Bounds on the lowest ²A₁ and ⁴B₂ levels of He₂H₂³⁺ (T shape, R = 1.5 bohr)

Three electrons move in the continuum around fixed nuclei: H(1), H(2) and He(2) are each a distance R from He(1), with H(1) and H(2) opposite and He(2) at right angles to them, where R = 1.5. In atomic units Ĥ = h₁ + h₂ + h₃ + 1/r₁₂ + 1/r₁₃ + 1/r₂₃, with h = −∇²/2 − 2/r_He(1) − 1/r_H(1) − 1/r_H(2) − 2/r_He(2). Energies omit the nuclear repulsion, 2·2/1.5 + 4/1.5 + 2·2/2.1213 + 1/3 ≈ 7.552. The point group is C2v, with He(1) at (0, 0, −0.50), H(1) at (0, 1.50, −0.50), H(2) at (0, −1.50, −0.50) and He(2) at (0, 0, 1.00). In each of the sectors ²A₁ (totally symmetric) and ⁴B₂ (transforming like y), the levels are E₀ ≤ E₁ ≤ …, with each multiplet counted once. Enclose E₀.

Bounds are rounded outwards (lower ones and ρ down, upper ones up). Percentage gaps come from the printed numbers.

The simplest bound unites the centres. With the hydrogen-like g_A = −∇²/2 − 6/r_A, h = (1/3)g_He(1) + (1/6)g_H(1) + (1/6)g_H(2) + (1/3)g_He(2), so dropping the repulsion and filling each g's shells gives at least −40.5 for doublets (1s² 2s) and −27 for quartets (1s 2s 2p). The states of h below −0.83 are counted by the eigenvalues above 1 of its Birman–Schwinger kernel. Expanding that in 2024 Sturmians, with a bound on the rest, shows that eigenvalue number 30 is at most 0.979, so there are only 29: 12×a₁ + 7×b₂ + 7×b₁ + 3×a₂. Gaussian orbitals |i⟩ approximate those, and 4×a₁ + 2×b₂ + a₂ + b₁ more allow for correlation. Bounds on their residuals prove h ≥ Σ eᵢ|i⟩⟨i| − 0.83(1 − P), where P projects on all 37. These are the main ones used below, with their radius about the centre of charge, their mean inverse distance from each kind of centre (which shows where they sit) and their e:

orbital | √⟨r²⟩ | ⟨1/r_He(1)⟩ | ⟨1/r_H(1)⟩ | ⟨1/r_He(2)⟩ | e
1a₁ | 0.936 | 1.67 | 0.63 | 1.09 | −4.855
2a₁ | 1.21 | 1.16 | 0.54 | 1.71 | −3.899
1b₂ | 1.59 | 0.77 | 0.85 | 0.58 | −3.009
1b₁ | 1.60 | 0.75 | 0.52 | 0.66 | −2.541
3a₁ | 2.0 | 0.81 | 0.81 | 0.50 | −2.461
4a₁ | 1.9 | 0.72 | 0.53 | 0.64 | −2.044
2b₂ | 2.1 | 0.54 | 0.54 | 0.65 | −1.931
1a₂ | 2.3 | 0.50 | 0.49 | 0.45 | −1.683
3b₂ | 3.0 | 0.48 | 0.45 | 0.40 | −1.522

Without repulsion a configuration has its bare energy, the sum of its e. Bazley's projection restores part of the repulsion: by Cauchy–Schwarz, 1/r₁₂ is at least the operator that is (Q r₁₂ Q)⁻¹ on a set Q of orbital pairs and 0 elsewhere. One use of it is to split Ĥ into pairs, as half the sum of hᵢ + hⱼ + 2/rᵢⱼ. Each term is then above −7.514 (³A₁) as a triplet and −7.957 (¹A₁) as a singlet. That gives (3/4)(−7.514 − 7.957) ≥ −11.604 for doublets, which have on average 3/2 pairs of each kind, and (3/2)(−7.514) ≥ −11.271 for quartets, whose three pairs are all triplets. With the three projected repulsions kept together, a state with an electron outside P is only known to lie above the other two electrons' bound plus that electron's −0.83. That is a ceiling on the bounds, at −8.767 − 0.83 = −9.597 for doublets and −8.121 − 0.83 = −8.951 for quartets. With all pairs in Q, the sectors with the lowest bounds are:

sector | lowest configuration | bare | configurations | E₀ ≥
²A₁ | (1a₁)² 2a₁ | −4.855 − 4.855 − 3.899 = −13.609 | 4512 | −11.197
²B₂ | (1a₁)² 1b₂ | −4.855 − 4.855 − 3.009 = −12.719 | 4288 | −10.595
²B₁ | (1a₁)² 1b₁ | −4.855 − 4.855 − 2.541 = −12.251 | 4144 | −10.139
²A₂ | (1a₁)² 1a₂ | −4.855 − 4.855 − 1.683 = −11.393 | 3928 | −9.608
⁴B₂ | 1a₁ 2a₁ 1b₂ | −4.855 − 3.899 − 3.009 = −11.763 | 1982 | −10.010
⁴A₁ | 1a₁ 2a₁ 3a₁ | −4.855 − 3.899 − 2.461 = −11.215 | 1968 | −9.593
⁴B₁ | 1a₁ 2a₁ 1b₁ | −4.855 − 3.899 − 2.541 = −11.295 | 1928 | −9.532
⁴A₂ | 1a₁ 2a₁ 1a₂ | −4.855 − 3.899 − 1.683 = −10.437 | 1892 | −8.978

The next bare energies in ²A₁ are 1a₁ (2a₁)² at −12.653, (1a₁)² 3a₁ at −12.171 and (1a₁)² 4a₁ at −11.754. The next bare energies in ⁴B₂ are 1a₁ 2a₁ 2b₂ at −10.685, 1a₁ 1b₂ 3a₁ at −10.325 and 1a₁ 2a₁ 3b₂ at −10.276. With Q limited to pairs of the lowest orbitals (40 s in all), the ceiling and the first two levels' bounds are:

orbitals | ²A₁ ceiling | E₀ ≥ | E₁ ≥ | ⁴B₂ ceiling | E₀ ≥ | E₁ ≥
2 | −9.679 | −11.380 | −11.311 | −9.000 | −11.180 | −10.327
3 | −9.674 | −11.374 | −11.306 | −9.000 | −10.120 | −10.102
4 | −9.670 | −11.370 | −11.302 | −9.000 | −10.120 | −10.102
6 | −9.644 | −11.325 | −10.592 | −8.984 | −10.095 | −10.086
9 | −9.641 | −11.311 | −10.502 | −8.980 | −10.076 | −9.673
13 | −9.636 | −11.294 | −10.456 | −8.976 | −10.058 | −9.369
29 | −9.627 | −11.273 | −10.428 | −8.970 | −10.043 | −9.125
33 | −9.605 | −11.236 | −10.374 | −8.960 | −10.029 | −9.112
37 | −9.597 | −11.197 | −10.337 | −8.951 | −10.010 | −9.098

For a normalized ψ of K symmetrized correlated Gaussians, λ = ⟨Ĥ⟩ is an upper bound and r = (Ĥ − λ)ψ is the residual. If λ < ρ ≤ E₁, then (Ĥ − E₀)(Ĥ − ρ) ≥ 0, which gives Temple's E₀ ≥ λ − ‖r‖²/(ρ − λ). Even with half its kinetic energy, h is certified to stay above −7.2. So with T the electrons' kinetic energy and any s > 0, Ĥ + c ≥ (T + s)/2 for c = 21.6 + s/2. Dividing the product by Ĥ + c discounts the residual's short wavelengths, and gives the weighted bound E₀ ≥ λ − μ(ρ + c)/(ρ − λ) for a certified μ ≥ 2⟨r|(T + s)⁻¹|r⟩. Both norms are rounded up far enough to cover the rounding of λ.

²A₁ has ρ = −10.337, s = 5 and c = 24.1:

K | λ | ‖r‖² | μ | Temple's bound | weighted bound | seconds
4 | −10.889 | 11.8 | 0.277 | −32.3 | −17.796 | 0.2
8 | −10.992 | 8.88 | 0.149 | −24.6 | −14.123 | 0.5
16 | −11.043 | 5.63 | 0.0706 | −19.02 | −12.420 | 1.7
32 | −11.077 | 4.13 | 0.0249 | −16.66 | −11.541 | 5.6
64 | −11.087 | 2.52 | 0.00862 | −14.45 | −11.246 | 14
128 | −11.0902 | 1.27 | 0.00224 | −12.78 | −11.1312 | 52
256 | −11.0910 | 0.791 | 0.000599 | −12.15 | −11.1020 | 230

In the last row ρ − λ = 0.7540, so the weighted bound subtracts 0.000599·13.763/0.7540 ≤ 0.0110.

⁴B₂ has ρ = −9.098, s = 5 and c = 24.1:

K | λ | ‖r‖² | μ | Temple's bound | weighted bound | seconds
4 | −9.819 | 9.99 | 0.237 | −23.7 | −14.751 | 0.1
8 | −9.907 | 7.21 | 0.102 | −18.82 | −11.799 | 0.3
16 | −9.951 | 4.75 | 0.0403 | −15.52 | −10.660 | 1
32 | −9.967 | 3.10 | 0.0168 | −13.54 | −10.258 | 3.5
64 | −9.9745 | 1.44 | 0.00434 | −11.62 | −10.0488 | 17
128 | −9.9762 | 0.892 | 0.00119 | −11.00 | −9.9966 | 57
256 | −9.97670 | 0.462 | 0.000274 | −10.503 | −9.98138 | 220

In the last row ρ − λ = 0.87870, so the weighted bound subtracts 0.000274·15.002/0.87870 ≤ 0.00468.

Here are the lower bounds together. In brackets is each one's gap to the best upper bound, relative to the ionization energy (the ion's ground energy, from a separate trial function, less this level's upper bound: −8.717 + 11.091 = 2.374 for ²A₁) and the mean electron repulsion (1.686 for ⁴B₂).

method | ²A₁ | ⁴B₂
united centres | −40.5 (1239%) | −27 (1010%)
bare | −13.609 (106%) | −11.763 (106%)
pairs | −11.604 (22%) | −11.271 (77%)
Bazley, 37 orbitals | −11.197 (4.5%) | −10.010 (2.0%)
Temple | −12.15 (45%) | −10.503 (31%)
weighted | −11.1020 (0.46%) | −9.98138 (0.28%)
E₀ ∈ | [−11.1020, −11.0910] | [−9.98138, −9.97670]

⁴B₂ − ²A₁ is in [1.10962, 1.12530], and the first row whose bound on ⁴B₂ proves that order is "Bazley, 37 orbitals". Adding at least 7.552 for the centres puts ²A₁ above −3.550, at least 1.297 above separated ground-state He + He⁺ + H⁺ + H⁺ (at most −(2 − 5/16)² − 2 ≤ −4.847, by a screened 1s² trial function). Adding at least 7.552 for the centres puts ⁴B₂ above −2.430, at least 2.070 above separated ground-state He⁺ + He⁺ + H + H⁺ (−2 − 2 − 1/2 = −4.5). The lowest doublet is ²A₁, as the same methods give ²B₂ ≥ −10.595, ²B₁ ≥ −10.139 and ²A₂ ≥ −9.608. The lowest quartet is ⁴B₂, as the same methods give ⁴A₁ ≥ −9.593, ⁴B₁ ≥ −9.532 and ⁴A₂ ≥ −8.978. The last trial functions have these means, which are not bounds (Σ runs over the electrons or their pairs, and equivalent centres are averaged):

state | kinetic energy | r₁₂ | Σ1/rᵢⱼ | Σ1/r_He(1) | Σ1/r_H(1) | Σ1/r_He(2)
²A₁ | 5.543 | 1.64 | 2.301 | 4.036 | 1.808 | 3.624
⁴B₂ | 5.585 | 2.03 | 1.686 | 3.357 | 2.006 | 3.261